Is there a gap in a qutrit chain with the moves 02 ↔ 11 and 12 ↔ 21?

Each site of an infinite chain has the states |0⟩, |1⟩, |2⟩, and H = Σhᵢ, where hᵢ acts on 2 consecutive sites as P₁ + P₂ + P₃, with orthogonal projectors on
P₁: 3|02⟩ − 2|11⟩
P₂: 3|12⟩ − |21⟩
P₃: the span of |10⟩, |20⟩
Bound Δ, the infimum of the positive spectrum over all finite defects and domain walls between zero-energy states.

All bounds are rounded outwards (lower ones down, upper ones up). The percentage width comes from the printed bounds, as does the percentage after “at least”, which is rounded down.

The moves conserve the count N(1) + 2N(2). Up to period 3, the repeating patterns on which no term acts are 0 and 2.

Upper bounds. H maps a finite defect in such patterns only to other shapes and positions of it, and any positive level among these is at least Δ (z is the Bloch phase per step, tried at ±1). A search of hundreds of defects for low levels gave these examples:
- …000 201 000… and …000 1101 000… form a closed class, which stays in place. On it 13H = [[35,−6], [−6,30]]. Here the lowest level is 2.
- …222 000… cannot move. On it H = 1.
- …222 1 222… only hops, in steps of 1. On it 10H = 10 − 3z − 3z⁻¹. At z = 1 this is 2/5.

On 3 sites, h₁+h₂ splits the strings on which it acts into connected classes:
002 011: [[9,−6], [−6,4]]/13, eigenvalues 0, 1
010 (and 5 more with this spectrum): 1
012 021 102 111: [[117,−39,0,0], [−39,103,0,−60], [0,0,220,−60], [0,−60,−60,80]]/130, characteristic polynomial 1690x⁴ − 6760x³ + 8693x² − 3866x + 324, eigenvalues 0.108, 0.755, 1.25, 1.89
020 110 (and 1 more with this spectrum): [[22,−6], [−6,17]]/13, eigenvalues 1, 2
022 112 121 202 211: [[90,−60,0,0,0], [−60,157,−39,0,0], [0,−39,130,0,−39], [0,0,0,220,−60], [0,0,−39,−60,53]]/130, characteristic polynomial (x − 1)(16900x⁴ − 67600x³ + 82979x² − 30758x + 2916), eigenvalues 0.145, 0.401, 1, 1.60, …
122 212 221: [[9,−3,0], [−3,10,−3], [0,−3,1]]/10, eigenvalues 0, 7/10, 13/10

A short certificate, checked exactly, is M = 0.55{h₁,h₂} + 0.45{h₂,h₃} + {h₁,h₃} + ΣᵢΣ_P aᵢ(P) Pᵢ ≥ 0, where h = ΣP:
projector | a₁, a₂, a₃ | 1 − Σa
P₁ | 0.25, 0.3, 0.33 | 0.12
P₂ | 0.1, 0.55, 0.23 | 0.12
P₃ | 0.27, 0.6, 0.01 | 0.12
The anticommutators have total weight 1 at each distance up to 2, as in H², and farther terms commute and have products ≥ 0. So the translates of M add up to at most H² − 0.12H, and Δ ≥ 0.12.

Lower bounds. Let εₘ be the least nonzero level of m consecutive terms with open ends. Terms more than 1 apart commute, so their products are ≥ 0, and ‖h‖ ≤ 1. Squaring the block and adding its translates, as Knabe did, then gives Δ ≥ (mεₘ − 1)/(m − 1), which no length below makes positive. Gosset and Mozgunov's weights j(m + 1 − j) on the terms give (28/27)(ε₆ − 3/28) at m = 6. More flexibly, a semidefinite program makes Σᵢⱼhᵢhⱼ/(m − |i − j|) − γΣhᵢ/m + Y⊗1 − 1⊗Y ≥ 0 on the block, where Y acts on the excited states of m − 1 terms, within each class of strings that they connect. Over all translates Y cancels and only distant products are missing, so H² ≥ γH and Δ ≥ γ.
m | largest matrix | εₘ ≥ | in the class of | Gosset–Mozgunov | unknowns in Y | γ | seconds
2 | 5 | 0.1078 | 012 | none | 4 | fails (≈ −0.28) | 0.03
3 | 12 | 0.1078 | 0012 | none | 41 | 0.357 | 0.1
4 | 30 | 0.1078 | 00012 | none | 249 | 0.399999 | 0.3
5 | 76 | 0.1078 | 000012 | none | – | not run | 0.1
6 | 196 | 0.1078 | 0000012 | 0.000681 | – | not run | 0.3

What mattered at m = 4. Each version of that inequality is limited by a worst block state (uncertified), whose products at distance 0, 1, … add up to about the best γ, in units of its energy. With Y = 0 it has ≈0, ≈0, 50, 50% of its energy on successive terms, whereas Y forces equal shares.
version | % of its energy in the leading parts of h | products by distance | γ
Y = 0 | P₁: 56, P₃: 43, P₂: 1 | 1.000, −1.190, ≈0, ≈0 | none
no products beyond distance 1 | P₂: 73, P₁: 27, the rest: <1 | 1.000, −0.700 | 0.300
full | P₂: 100 | 1.000, −0.600, ≈0, ≈0 | 0.399999

So 0.399999 ≤ Δ ≤ 2/5, a width of under 0.001% of the upper bound. The level ε₆ ≤ 0.1079, with ≈0, ≈0, ≈0, ≈0, 50, 50% of its energy on successive terms, lies at least 73% below Δ: the ends put it inside the bulk gap.